Bound states of a waveguide junction with four leads

← A · · · · · · ·
· B C · · · · · ·
· · D · ↑ · E · ↑
F G H I J K L M N
· O · ↓ · P · Q ·
· · · · · R · · ·

The lettered columns are 4, 5, 3, 5, 3, 5, 4, 4 and 3 wide, and the rows, from the top, 5, 4, 4, 3, 4 and 5 high. Each arrow continues its row or column to infinity. With hard walls, bound the eigenvalues λₙ of −∇² below the continuum.

Bounds are rounded outwards (lower ones down, upper ones up). Gaps and binding energies come from the printed numbers.

The leads are 3 and 5 wide, so the continuum's edge is π²/25 = 0.3947842. Hersch's method gives each shared border its own number p, and adds p∫ψ² over that border to the energy on one side and −p∫ψ² on the other, which changes nothing in total. Each piece then separates into intervals with these Robin coefficients at their ends (∞ at walls), and λ₁ is at least the lowest piece's level. The table gives each interval's two coefficients and its ground state, with rounded constants and coordinates measured within the piece, and adds up the exact levels, each rounded down.

piece | x ends: ground state | y ends: ground state | level ≥
A | (0.28, ∞): sin(0.430(5−x)) | (0.09, ∞): sin(0.363(5−y)) | 0.184 + 0.131 = 0.315
B | (∞, 0.41): sin(0.460x) | (∞, −0.09): sin(0.325y) | 0.211 + 0.105 = 0.316
C | (−0.41, ∞): sinh(0.283(3−x)) | (0.88, ∞): sin(0.630(4−y)) | −0.081 + 0.396 = 0.315
D | (∞, ∞): sin(πx/3) | (0.21, −0.88): cosh(0.881y + 0.24) | 1.096 − 0.777 = 0.319
E | (∞, ∞): sin(πx/4) | (−0.56, ∞): sinh(0.546(4−y)) | 0.616 − 0.299 = 0.317
F | (∞, −0.88): sinh(0.878x) | (∞, ∞): sin(πy/3) | −0.772 + 1.096 = 0.324
G | (0.88, −0.38): sinh(0.373x + 0.45) | (0.34, ∞): sin(0.678(3−y)) | −0.139 + 0.460 = 0.321
H | (0.38, 0.34): cos(0.450x − 0.70) | (∞, −0.21): sin(0.339y) | 0.202 + 0.114 = 0.316
I | (−0.34, 0.56): sinh(0.334(5−x) + 0.69) | (0.28, ∞): sin(0.658(3−y)) | −0.112 + 0.432 = 0.320
J | (−0.56, 0.34): cosh(0.569(3−x) + 0.69) | (∞, 0.88): sin(0.801y) | −0.325 + 0.641 = 0.316
K | (−0.34, 0.48): sinh(0.336(5−x) + 0.87) | (0.28, ∞): sin(0.658(3−y)) | −0.113 + 0.432 = 0.319
L | (−0.48, 0.48): exp(−0.48x) | (∞, 0.56): sin(0.740y) | −0.231 + 0.547 = 0.316
M | (−0.48, 0.6): sinh(0.478(4−x) + 1.1) | (0.56, ∞): sin(0.740(3−y)) | −0.229 + 0.547 = 0.318
N | (−0.6, ∞): sinh(0.560(3−x)) | (∞, 0.88): sin(0.801y) | −0.314 + 0.641 = 0.327
O | (∞, ∞): sin(πx/5) | (∞, −0.34): sinh(0.269y) | 0.394 − 0.073 = 0.321
P | (∞, ∞): sin(πx/5) | (0.31, −0.28): sinh(0.277y + 1.4) | 0.394 − 0.077 = 0.317
Q | (∞, ∞): sin(πx/4) | (∞, −0.56): sinh(0.546y) | 0.616 − 0.299 = 0.317
R | (∞, ∞): sin(πx/5) | (∞, −0.31): sinh(0.272y) | 0.394 − 0.074 = 0.320

The leads at A and I, with p = −0.28, have π²/25 − 0.28² ≥ 0.316 and the leads at J and N, with p = −0.88, have π²/9 − 0.88² ≥ 0.322. So λ₁ ≥ 0.315.

Cutting off a lead 1.5 widths down with a Robin wall of coefficient κ leaves a tail that costs at least its threshold minus κ². So λₙ is at least the smaller of that and the cut region's n-th level, which finite elements bound by Lehmann–Goerisch. The same functions, with tails that decay at the rate κ, give upper bounds. Binding is the edge minus the upper bound.

n | widest lead's κ | lower | upper | binding/edge | gap/binding
1 | 0.1707 | 0.365615 | 0.365627 | 7.39% | 0.041%

Neumann cuts at the arrows' tails (Robin ones in narrower leads) leave level 2 at or above 0.4434, so exactly one level lies below the edge. The maps give the trial probabilities in percent (uncertified).

n = 1, with 29% in the leads:
 · 51  ·  ·  ·  ·  ·  ·  ·
 · 19  1  ·  ·  ·  ·  ·  ·
 ·  · <1  ·  ·  · <1  ·  ·
<1 <1 <1 <1 <1 <1 <1 <1 <1
 · <1  ·  ·  · <1  · <1  ·
 ·  ·  ·  ·  · <1  ·  ·  ·